Consistent marginals for the spin-½ XXZ two-leg ladder with a field along z

Each cell n ∈ ℤ has spins aₙ and bₙ of length ½ (ħ = 1), and

H = Σₙ [aˣₙaˣₙ₊₁ + aʸₙaʸₙ₊₁ + bˣₙbˣₙ₊₁ + bʸₙbʸₙ₊₁ + 0.5 (aᶻₙaᶻₙ₊₁ + bᶻₙbᶻₙ₊₁ + aˣₙbˣₙ + aʸₙbʸₙ) + 0.25 aᶻₙbᶻₙ − aᶻₙ − bᶻₙ].

Bound the ground-state energy per cell, e, by requiring a cluster's density matrix to look translation invariant.

Gaps and percentages come from the printed, rounded numbers, unless stated otherwise.

On the consecutive sites a₁, b₁, a₂, b₂, a₃ (written a₁…a₃), sharing each term equally among its copies gives

K = (1/2) (aˣ₁aˣ₂ + aʸ₁aʸ₂ + aˣ₂aˣ₃ + aʸ₂aʸ₃ + bᶻ₁bᶻ₂) + bˣ₁bˣ₂ + bʸ₁bʸ₂ + (1/4) (aᶻ₁aᶻ₂ + aᶻ₂aᶻ₃ + aˣ₁bˣ₁ + aʸ₁bʸ₁ + aˣ₂bˣ₂ + aʸ₂bʸ₂) + (1/8) (aᶻ₁bᶻ₁ + aᶻ₂bᶻ₂) − (1/3) (aᶻ₁ + aᶻ₂ + aᶻ₃) − (1/2) (bᶻ₁ + bᶻ₂),

whose translates add up to H. The lowest sectors of K begin at −0.909 for total Sᶻ = −½ (10 states), −1.2469 for ½ (10) and −1.093 for 3/2 (5). So e ≥ −1.2469 (bounds are verified and rounded outwards). Averaged over translations, the true state has the same reduced density matrix (marginal) on a₁b₁a₂ and a₂b₂a₃, and minimizing ⟨K⟩ under that condition raises the bound to −1.1976. To see what matters, each row below requires one more operator to have the same mean on all its copies in the cluster. Each was picked for its gain and simplicity, from up to 13 tried at that step.

operator | copies' means in the previous optimal density matrix | e ≥ | part of the full gain so far | lost if only this row is dropped (from unrounded values)
aᶻₙ | 0.26, −0.08, 0.29 | −1.2049 | 85% | 87%
aˣₙbˣₙ + aʸₙbʸₙ | −0.157, −0.121 | −1.2013 | 92% | 3%
bᶻₙaᶻₙ₊₁ | 0.015, −0.005 | −1.1998 | 96% | 5%
aᶻₙbᶻₙaᶻₙ₊₁ | 0.003, −0.007 | −1.1979 | 99% | 4%

The multipliers of these conditions add terms that cancel between translates. Rounded, they give the certificate

K′ = 0.5 (aˣ₁aˣ₂ + aʸ₁aʸ₂) + 0.5 (aˣ₂aˣ₃ + aʸ₂aʸ₃) + bˣ₁bˣ₂ + bʸ₁bʸ₂ + 0.25 aᶻ₁aᶻ₂ + 0.25 aᶻ₂aᶻ₃ + 0.5 bᶻ₁bᶻ₂ + 0.1 (aˣ₁bˣ₁ + aʸ₁bʸ₁) + 0.4 (aˣ₂bˣ₂ + aʸ₂bʸ₂) + 0.125 aᶻ₁bᶻ₁ + 0.125 aᶻ₂bᶻ₂ − 0.2 aᶻ₁ − 0.6 aᶻ₂ − 0.2 aᶻ₃ − 0.5 bᶻ₁ − 0.5 bᶻ₂ + 0.2 bᶻ₁aᶻ₂ − 0.2 bᶻ₂aᶻ₃ + 0.4 aᶻ₁bᶻ₁aᶻ₂ − 0.4 aᶻ₂bᶻ₂aᶻ₃.

The lowest sectors of K′ begin at −1.073 for total Sᶻ = −½, −1.1982 for ½ and −1.109 for 3/2. So e ≥ −1.1982. The last row's −1.1979 uses the multipliers before rounding, and the full −1.1976 uses all the conditions, in separate certificates.

Matrix-product states of bond dimension χ give e ≤ −0.956 (χ = 2), −1.008 (χ = 4), −1.012 (χ = 8) and −1.013 (χ = 32). The best product state found has −0.892, so the correlation energy is about 0.121. The table's three lower bounds impose no condition, equal means for the terms of H, and equal marginals. The gap from the third to −1.013 is given relative to the correlation energy.

best cluster tried of each length | states | no condition | terms of H | marginals | gap | time
a₁…b₂ | 16 | −1.275 | −1.275 | −1.275 | 217% | 0.04 s
a₁…a₃ | 32 | −1.2469 | −1.201 | −1.1976 | 153% | 0.06 s
a₁…b₃ | 64 | −1.192 | −1.117 | −1.117 | 86% | 0.08 s
a₁…a₄ | 128 | −1.157 | −1.080 | −1.074 | 50% | 0.1 s
b₁…a₅ | 256 | −1.125 | −1.053 | −1.044 | 26% | 0.3 s
a₁…a₅ | 512 | −1.104 | −1.044 | −1.039 | 21% | 3 s

Hence −1.039 ≤ e ≤ −1.013. The lower bound comes from the marginals on a₁…a₅, by a separate certificate that is not printed. On a₁…a₅, operators outside H close 16% of the gap left at −1.044.

uncertified mean (a selection) | optimum on 5 spins | on 9 | trial state
aˣₙaˣₙ₊₁ + aʸₙaʸₙ₊₁ | −0.332 | −0.270 | −0.252
bˣₙbˣₙ₊₁ + bʸₙbʸₙ₊₁ | −0.479 | −0.268 | −0.252
aᶻₙaᶻₙ₊₁ | −0.082 | −0.041 | −0.027
bᶻₙbᶻₙ₊₁ | −0.229 | −0.037 | −0.027
aˣₙbˣₙ + aʸₙbʸₙ | −0.118 | −0.201 | −0.201
aᶻₙbᶻₙ | −0.004 | 0.002 | 0.007
aᶻₙ | 0.156 | 0.177 | 0.192
bᶻₙ | 0.016 | 0.183 | 0.192

The optimum has entropy under 0.01 bits on a₁…a₃ but 1.84 on a₁b₁a₂, a drop that no translation-invariant state can have. On a₁…a₅ the drop is 1.0 bits.

With coefficient g on O = aᶻₙ + bᶻₙ, equal marginals within b₁…a₅ and freshly optimized trial states with χ ≤ 16 give:

g | e ≥ | e ≤ | product state | gap | ⟨O⟩ at the optimum | in the trial state
−0.25 | −0.895 | −0.841 | −0.642 | 27% | 0.000 | 0.084
−0.5 | −0.912 | −0.873 | −0.692 | 22% | 0.146 | 0.178
−1 | −1.044 | −1.012 | −0.892 | 27% | 0.396 | 0.384
−1.5 | −1.289 | −1.268 | −1.225 | 49% | 0.593 | 0.651
−2 | −1.687501 | −1.687499 | −1.687500 | too little correlation energy | 1.000 | 1.000